Ground-space overlaps and the gap of a 5-state chain with a matrix-product ground state

On an infinite chain with the states |0⟩, |1⟩, |2⟩, |3⟩, |4⟩, Ω has amplitudes ⋯A(s₁)A(s₂)⋯, where
A(0) = [[1,0,0], [0,2,0], [0,0,2]]
A(1) = [[0,0,1], [−2,0,0], [0,−1,0]]
A(2) = [[2,0,0], [0,−1,0], [0,0,−2]]
A(3) = [[0,2,0], [0,0,−1], [2,0,0]]
A(4) = [[0,0,2], [2,0,0], [0,−1,0]]
In H = Σhᵢ, each h projects 2 adjacent sites on the kernel of their density matrix in Ω. Bound the bulk gap Δ.

All bounds are rounded outwards (lower ones down, upper ones up). Percentages come from the printed bounds.

The entries of A(s₁)A(s₂) give the 2-site states that occur in Ω:
(1,1): |00⟩ + 2|02⟩ + 2|13⟩ + 2|20⟩ + 4|22⟩ − 4|31⟩ + 4|34⟩ + 4|43⟩
(1,2): 2|03⟩ − |11⟩ − |14⟩ + 4|23⟩ + 4|30⟩ − 2|32⟩ − 2|41⟩ − 2|44⟩
(1,3): |01⟩ + 2|04⟩ + 2|10⟩ − 2|12⟩ + 2|21⟩ + 4|24⟩ − 2|33⟩ + 4|40⟩ − 4|42⟩
(2,1): −4|01⟩ + 4|04⟩ − 2|10⟩ − 4|12⟩ + 2|21⟩ − 2|24⟩ − 2|33⟩ + 2|40⟩ + 4|42⟩
(2,2): 4|00⟩ − 2|02⟩ − 4|13⟩ − 2|20⟩ + |22⟩ + |31⟩ + |34⟩ + 4|43⟩
(2,3): −2|03⟩ − 2|11⟩ − 4|14⟩ + |23⟩ − 2|30⟩ + 2|32⟩ + 2|41⟩ + 4|44⟩
(3,1): 4|03⟩ + 2|11⟩ − 2|14⟩ − 4|23⟩ + 2|30⟩ + 4|32⟩ + 2|41⟩ − 2|44⟩
(3,2): −2|01⟩ − 2|04⟩ − 2|10⟩ + |12⟩ + 2|21⟩ + 2|24⟩ + 4|33⟩ − 2|40⟩ + |42⟩
(3,3): 4|00⟩ − 4|02⟩ + |13⟩ − 4|20⟩ + 4|22⟩ + 2|31⟩ + 4|34⟩ + |43⟩
They span 9 of 25 dimensions. Products of length 2 span all 3×3 matrices and 3 sites have exactly 9 zero-energy states. So on any longer stretch those differ only by their end indices, and Ω is the infinite chain's only one.

Lower bounds. Let εₘ be the least nonzero level of m consecutive terms with open ends. Terms more than 1 apart commute, so their products are ≥ 0, and ‖h‖ ≤ 1. Squaring the block and adding its translates, as Knabe did, then gives Δ ≥ (mεₘ − 1)/(m − 1), which no length below makes positive. A semidefinite program also finds a γ for which H² − γH splits into positive m-term pieces and positive distant products, so Δ ≥ γ.
m | largest matrix | εₘ ≥ | unknowns in the program | γ | seconds
2 | 42 | 0.1931 | 51 | fails (≈ −0.28) | 0.06
3 | 209 | 0.2138 | 2301 | 0.101 | 7

The transfer map E(X) = ΣA(s)XA(s)ᵀ is [[5,4,5], [8,5,1], [4,2,8]] on X₁₁,X₂₂,X₃₃ and [[0,−2,2], [0,6,−2], [4,−3,−2]] on X₁₂,X₂₃,X₃₁ (likewise transposed). From (x + 1)(x − 5)(x − 14)(x³ − 4x² − 26x + 32)² = 0 its top eigenvalue is λ = 14, with left eigenvector L = diag(52, 34, 49) and right R = diag(1, 1, 1). The next in modulus is 7.05, so the correlation length is 1.46.

Inner products of n-site ground states are entries of Eⁿ, here block by block:
E²: [[77,50,69], [84,59,53], [68,42,86]]; [[8,−18,0], [−8,42,−8], [−8,−20,18]]
E³: [[1061,696,987], [1104,737,903], [1020,654,1070]]; [[0,−124,52], [−32,292,−84], [72,−158,−12]]
They fix δ = ‖G_XY G_YZ − G_XYZ‖, where G projects on the zero-energy states of adjacent stretches X, Y, Z. Following Fannes, Nachtergaele and Werner, cover the chain by blocks XY of m terms, s = |X| = |Z| sites apart. Each is at least εₘ(1 − G), and those projectors add up to an operator with gap at least 1 − 2δ. Averaging over the s placements gives Δ ≥ (s/m)εₘ(1 − 2δ):
2+1+2 sites: δ ≤ 0.61, no bound
2+2+2 sites: δ ≤ 0.284, Δ ≥ (2/3)·0.2138·0.432 ≥ 0.0615
Nachtergaele's martingale method instead sorts an excitation by the leftmost site Z at which it leaves the ground space. If YZ has n sites and m terms, X is infinite and δ√n < 1, then Δ ≥ εₘ(1 − δ√n)²/m:
∞+2+1 sites: δ ≤ 0.312, δ√3 ≤ 0.541, Δ ≥ 0.1931·0.459²/2 ≥ 0.0203
∞+3+1 sites: δ ≤ 0.16, δ√4 ≤ 0.32, Δ ≥ 0.2138·0.68²/3 ≥ 0.0329

One site has density matrix [[384,0,−160,0,0], [0,237,0,0,17], [−160,0,438,0,0], [0,0,0,438,0], [0,17,0,0,393]]/1890. A single mode Σₓe^(ikx)(Oₓ − ⟨O⟩)Ω is orthogonal to Ω, so Δ is at most its energy f/S, where f and S are the Fourier sums over all x of ⟨O₀†HOₓ⟩ and of the connected Cₓ = ⟨O₀†Oₓ⟩. Cₓ and S come from unrounded values. The 9 best distinct bounds from the |s⟩⟨t| (all of these have ⟨O⟩ = 0), with k the best multiple of π/2 or π/3 for each O:
O | C₀, C₁, C₂ | f | k | S | Δ ≤
|0⟩⟨4| | 131/630, 221/6615, 0.0114 | 0.2788 + 0.03725 cos k | 0 | 0.3203 | 0.987
|2⟩⟨3| | 73/315, −283/6615, 44/3087 | 0.2917 − 0.02819 cos k | π | 0.3563 | 0.898
|2⟩⟨4| | 131/630, −0.0380, 107/6174 | 0.2460 − 0.02596 cos k | π | 0.3314 | 0.821
|3⟩⟨0| | 64/315, 236/6615, 0.0147 | 0.236 + 0.0484 cos k | 0 | 0.325 | 0.876
|3⟩⟨2| | 73/315, −283/6615, 44/3087 | 0.260 − 0.0289 cos k | π | 0.356 | 0.812
|3⟩⟨4| | 131/630, 97/2205, 0.0218 | 0.233 + 0.000668 cos k | 0 | 0.384 | 0.609
|4⟩⟨0| | 64/315, 221/6615, 0.0114 | 0.2471 + 0.05947 cos k | 0 | 0.3156 | 0.972
|4⟩⟨2| | 73/315, −0.0380, 107/6174 | 0.2639 − 0.01879 cos k | π | 0.3553 | 0.796
|4⟩⟨3| | 73/315, 97/2205, 0.0218 | 0.2836 + 0.004134 cos k | 0 | 0.4076 | 0.706
Optimizing a plane wave of one tensor that replaces the A's on 1, 2, 3 sites (36, 180, 900 parameters, 8 s) gives Δ ≤ 0.151, 0.137, 0.136 at k = 0.

So 0.101 ≤ Δ ≤ 0.136, a width of 26% of the upper bound. Overlapping blocks reach 45% of the upper bound, and the martingale method 24%.